A one-dimensional complex A₂BC with contact forces

The real line holds two bosons A of mass 3 and charge −1, one particle B of mass 9 and charge −1 and one particle C of mass 5 and charge 6. H = Σpᵢ²/2mᵢ + Σgᵢⱼδ(xᵢ − xⱼ) over six pairs (ħ = 1), with the charges' products g(AA) = 1, g(AB) = 1, g(AC) = −6 and g(BC) = −6. Is A₂BC stable, and where is the bottom E of its spectrum?

Decimal bounds, including those on the margin of stability, are rounded outwards (lower ones down, upper ones up). Percentages come from the printed bounds.

A pair of reduced mass μ has the cusp exp(−κ|x|), with κ = −μg: κ(AA) = −1 × 3/2 = −3/2, κ(AB) = −1 × 9/4 = −9/4, κ(AC) = 6 × 15/8 = 45/4 and κ(BC) = 6 × 45/14 = 135/7. So AC is bound at −½ × 45/4 × 6 = −135/4 and BC is bound at −½ × 135/7 × 6 = −405/7.

Hall–Post: the internal kinetic energy is the sum of the pairs' relative ones with weights (mᵢ + mⱼ)/20, and each weight divides that pair's energy. Dropping the AA and AB repulsion leaves E ≥ −2 × (135/4)/(2/5) − (405/7)/(7/10) = −49275/196 ≥ −251.4031.

Barta: E is at least the least Hψ/ψ of any positive ψ. The product ψ of the six cusps cancels every δ, and decays in each gap at the rate a = Σκ of the pairs spanning it. With vᵢ = −∂ᵢ ln ψ/mᵢ, the six orderings up to reflection have
ordering | a | v | Hψ/ψ = −Σ½mv² | probability
AABC | 15/2, 18, 585/14 | −5/2, −7/2, −37/14, 117/14 | −75/8 − 147/8 − 12321/392 − 68445/392 = −3273/14 | 0.0954
AACB | 15/2, 18, 207/14 | −5/2, −7/2, 9/14, 23/14 | −75/8 − 147/8 − 405/392 − 4761/392 = −573/14 | 0.2696
ABAC | 15/2, 375/14, 585/14 | −5/2, −15/7, −5, 117/14 | −75/8 − 2025/98 − 75/2 − 68445/392 = −1695/7 | 0.0641
ABCA | 15/2, 375/14, 15/2 | −5/2, −15/7, 27/7, 5/2 | −75/8 − 2025/98 − 3645/98 − 75/8 = −2145/28 | 0.3572
ACAB | 15/2, 375/14, 207/14 | −5/2, −27/7, 4, 23/14 | −75/8 − 3645/98 − 24 − 4761/392 = −579/7 | 0.1812
BAAC | 207/14, 375/14, 585/14 | −23/14, −4, −5, 117/14 | −4761/392 − 24 − 75/2 − 68445/392 = −993/4 | 0.0325
The least value, in BAAC, proves E ≥ −993/4 = −248.2500. The probabilities go as 1/Πa, and averaging with their unrounded values gives E ≤ −99.2833.

The v need not be a gradient. Squaring ∂ᵢ + mᵢvᵢ proves E ≥ −max Σ½mv² whenever the separation speeds of two neighbours, before and after their exchange, add up to at least −2g: −2 for AA, −2 for AB, 12 for AC and 12 for BC. The optimum rounds to this, with v reversed and negated in mirror images.
ordering | v | Σ½mv²
AABC | −1.77, −2.77, −1.8, 5.95 | 119.29495
AACB | −4.07, −5.07, −0.78, 3.47 | 119.10975
ABAC | −1.4, −1.29, −4.26, 5.71 | 119.1601
ABCA | −3.24, −2.61, 3.39, 5.42 | 119.1957
ACAB | −5.49, −3.08, 4.63, 2 | 119.0815
BAAC | −0.84, −2.95, −3.95, 5.64 | 119.1567
In ABCA, for instance, AB has 0.63 − 2.63 = −2 with BACA, BC has 6 + 6 = 12 with ACBA and CA has 2.03 + 9.97 = 12 with ABAC. Hence E ≥ −119.29495.

For an upper bound, let the rate in a gap depend freely on the two groups that it separates: a = 10.9 for A–ABC, 21.1 for B–A₂C, 35.6 for C–A₂B, 21.6 for A₂–BC and 29.1 for AB–AC.
ordering | probability | v | Σ½mv² | contacts Σga
AABC | 0.1335 | −109/30, −107/30, −14/9, 7.12 | 176.5 | 10.9 + 21.6 − 213.6 = −181.1
AACB | 0.2253 | −109/30, −107/30, 0.1, 211/90 | 63.64 | 10.9 − 129.6 − 126.6 = −245.3
ABAC | 0.0991 | −109/30, −91/45, −13/6, 7.12 | 172.0 | 10.9 + 29.1 − 213.6 = −173.6
ABCA | 0.3237 | −109/30, −91/45, 3.64, 109/30 | 91.13 | 10.9 − 174.6 − 65.4 = −229.1
ACAB | 0.1672 | −109/30, −3.64, 8/3, 211/90 | 88.33 | −65.4 − 174.6 + 21.1 = −218.9
BAAC | 0.0512 | −211/90, −8/3, −13/6, 7.12 | 169.2 | 21.1 + 29.1 − 213.6 = −163.4
The unrounded entries give E ≤ −107.8936, and sums of 3, 8 and 24 such functions, with identical particles told apart and then symmetrized, give −109.1064, −110.7006 and −111.3354 (1.4 s).

Against E ≤ −111.3354, relative gaps are 126% for Hall–Post, 123% for Barta and 7.0% for the unrounded v, whose bound is −119.1734 (20 ms). Dropping the AA repulsion lowers that to −124.111. Dropping the AB repulsion lowers that to −132.372. Uncertified, the optimum's multipliers (and the trial state) give probability 0.269 (0.313) to ABCA, 0.169 (0.206) to AACB and 0.145 (0.155) to ACAB, the trial state's three likeliest orderings, while ⟨δ⟩ is 4.40 (5.20) for AA, 5.68 (7.05) for AB, 11.41 (10.57) for AC and 19.53 (19.18) for BC.

The same bound on the fragments gives thresholds of at least −90.7110 for A + ABC, at least −64.7883 for B + A₂C, −405/7 for A₂ + BC, −135/4 for AB + AC and 0 for C + A₂B. So A₂BC is stable, by at least 20.6244, or about 19% of |E|.